Finite-size gap criteria for a 4-state chain with a matrix-product ground state

On an infinite chain with the states |0⟩, |1⟩, |2⟩, |3⟩, Ω has amplitudes ⋯A(s₁)A(s₂)⋯, where
A(0) = [[0,2], [0,1]]
A(1) = [[0,1], [1,0]]
A(2) = [[0,1], [0,0]]
A(3) = [[2,2], [2,0]]
In H = Σhᵢ, each h projects 2 adjacent sites on the kernel of their density matrix in Ω. Bound the bulk gap Δ.

All bounds are rounded outwards (lower ones down, upper ones up). The percentage width comes from the printed bounds, as does the percentage after “at least”, which is rounded down.

The entries of A(s₁)A(s₂) give the 2-site states that occur in Ω:
(1,1): 2|01⟩ + 4|03⟩ + |11⟩ + 2|13⟩ + |21⟩ + 2|23⟩ + 2|31⟩ + 8|33⟩
(1,2): 2|00⟩ + |10⟩ + |20⟩ + 6|30⟩ + 2|31⟩ + 2|32⟩ + 4|33⟩
(2,1): |01⟩ + 2|03⟩ + 2|13⟩ + 4|33⟩
(2,2): |00⟩ + 2|10⟩ + |11⟩ + |12⟩ + 2|13⟩ + 4|30⟩ + 2|31⟩ + 2|32⟩ + 4|33⟩
They span 4 of 16 dimensions. Products of length 1 span all 2×2 matrices and 2 sites have exactly 4 zero-energy states. So on any longer stretch those differ only by their end indices, and Ω is the infinite chain's only one. The range of h is the orthogonal complement, spanned by these vectors:
|02⟩
|22⟩
|00⟩ + |12⟩ − |32⟩; |10⟩ + |20⟩ − |32⟩; |11⟩ − |12⟩ − |21⟩; |23⟩ − |31⟩ + |32⟩; |11⟩ − |12⟩ + |21⟩ − |23⟩; 2|01⟩ − |03⟩; |03⟩ + |10⟩ − |13⟩ − |20⟩ − |23⟩; |10⟩ − |11⟩ − |12⟩ − |20⟩ + |21⟩; |00⟩ + |03⟩ − |12⟩ + |13⟩ + |31⟩ − |33⟩; |00⟩ + |10⟩ − |12⟩ + |20⟩ − |30⟩ + |32⟩

H² is H plus anticommutators, and only those of overlapping terms can be negative. Projectors obey {h₁,h₂} ≥ −c(h₁ + h₂), where c² is the largest eigenvalue x < 1 of h₁h₂. Its distinct blocks with such an x above 0:
On the 62 states connected to |000⟩ h₁ and h₂ have ranks 46 and 46; x = 0.529
So c ≤ 0.728: H² ≥ (1 − 2c)H has coefficient −0.456 and fails.

Finite-size criteria. Let εₘ be the least nonzero level of m consecutive terms. Here ε₄ ≥ 0.1903, so for weights wⱼ the translates of (Σwⱼhⱼ)² sum to at least ε₄(Σwⱼ)²H/4, by Cauchy–Schwarz. That sum counts the products of terms n apart with weight qₙ = Σwⱼwⱼ₊ₙ. Compared with q₁H², it lacks only products of commuting terms, which are ≥ 0, and h² = h bounds its excess.
Knabe's flat weights: w = (1, 1, 1, 1), q = (4, 3, 2, 1), so 3H² + H ≥ (4²/4)·0.1903H, which is empty unless ε₄ > 1/4.
Gosset and Mozgunov's j(m + 1 − j): w = (2, 3, 3, 2), q = (26, 21, 12, 4), so 21H² + 5H ≥ (10²/4)·0.1903H, which is empty unless ε₄ > 1/5.

The transfer map E(X) = ΣA(s)XA(s)ᵀ is [[4,4,4,10], [4,0,5,2], [4,5,0,2], [5,0,0,1]] on X₁₁,X₁₂,X₂₁,X₂₂. From (x + 5)(x − 13)(x² + 3x − 14) = 0 its top eigenvalue is λ = 13, with left eigenvector L = [[2,1], [1,2]] and right R = [[48,29], [29,20]]. The next in modulus is −5.53, so the correlation length is 1.17.

One site has density matrix [[280,216,100,722], [216,194,69,600], [100,69,40,254], [722,600,254,2008]]/2522. A single mode Σₓe^(ikx)(Oₓ − ⟨O⟩)Ω is orthogonal to Ω, so Δ is at most its energy f/S, where f and S are the Fourier sums over all x of ⟨O₀†HOₓ⟩ and of the connected Cₓ = ⟨O₀†Oₓ⟩. Cₓ and S come from unrounded values. The 9 best distinct bounds from the |s⟩⟨t|, with k the best multiple of π/2 or π/3 for each O:
O | ⟨O⟩ | C₀, C₁, C₂ | f | k | S | Δ ≤
|0⟩⟨0| | 0.111 | 0.0987, −0.00379, 0.00147 | 0.10078 + 0.039363 cos k | π | 52990/475397 | 0.551
|0⟩⟨1| | 0.0856 | 0.0696, 0.00416, −0.00166 | 0.0754 + 0.0349 cos k | π | 0.0557 | 0.728
|0⟩⟨2| | 50/1261 | 0.0143, −0.00157, 0.000774 | 0.01583 + 0.002684 cos k | π | 0.02007 | 0.656
|0⟩⟨3| | 0.286 | 0.714, −0.000580, 0.00110 | 0.745 + 0.304 cos k | π | 0.719 | 0.614
|1⟩⟨3| | 0.238 | 0.740, −0.00694, 0.00303 | 0.6280 + 0.08927 cos k | π | 0.7633 | 0.706
|3⟩⟨0| | 0.286 | 0.0291, −0.000580, 0.00110 | 0.03151 + 0.01328 cos k | π | 0.03412 | 0.535
|3⟩⟨1| | 0.238 | 0.0203, −0.00694, 0.00303 | 0.01900 − 0.002774 cos k | π | 0.04407 | 0.495
|3⟩⟨2| | 0.101 | 0.00572, 0.000471, −0.0000264 | 0.006706 + 0.003999 cos k | π | 0.005179 | 0.523
|3⟩⟨3| | 0.796 | 0.162, 0.00733, −0.000783 | 0.1832 + 0.1003 cos k | π | 0.1436 | 0.578
Optimizing a plane wave of one tensor B that replaces the A's on 1, 2, 3, 4 sites (12, 48, 192, 768 parameters, 5 s) gives Δ ≤ 0.173, 0.1685, 0.1683, 0.1683 at k = π.

The lower bounds from each length follow, but no length makes a finite-size criterion positive. A semidefinite program also finds a γ for which H² − γH splits into positive m-term pieces and positive distant products, so Δ ≥ γ.
m | largest matrix | εₘ ≥ | unknowns in the program | γ | seconds
2 | 62 | 0.2724 | 57 | 0.00439 | 0.08
3 | 254 | 0.2115 | 1713 | 0.1601 | 5
4 | 1022 | 0.1903 | – | not run | 1

So 0.1601 ≤ Δ ≤ 0.1683, a width of 4.9% of the upper bound. The level ε₄ exceeds Δ by at least 13%.

Multiplying A(2) by t and rebuilding h gives these brackets, from γ on 3 terms and B on 3 sites:
t | correlation length | Δ
1/3 | 1.11 | 0.0856 to 0.1000
1/2 | 1.12 | 0.120 to 0.134
1 | 1.17 | 0.160 to 0.169
2 | 1.36 | 0.106 to 0.111
3 | 1.63 | 0.0655 to 0.0686
So t = 1 has a larger gap than t = 1/3, despite its longer correlation length.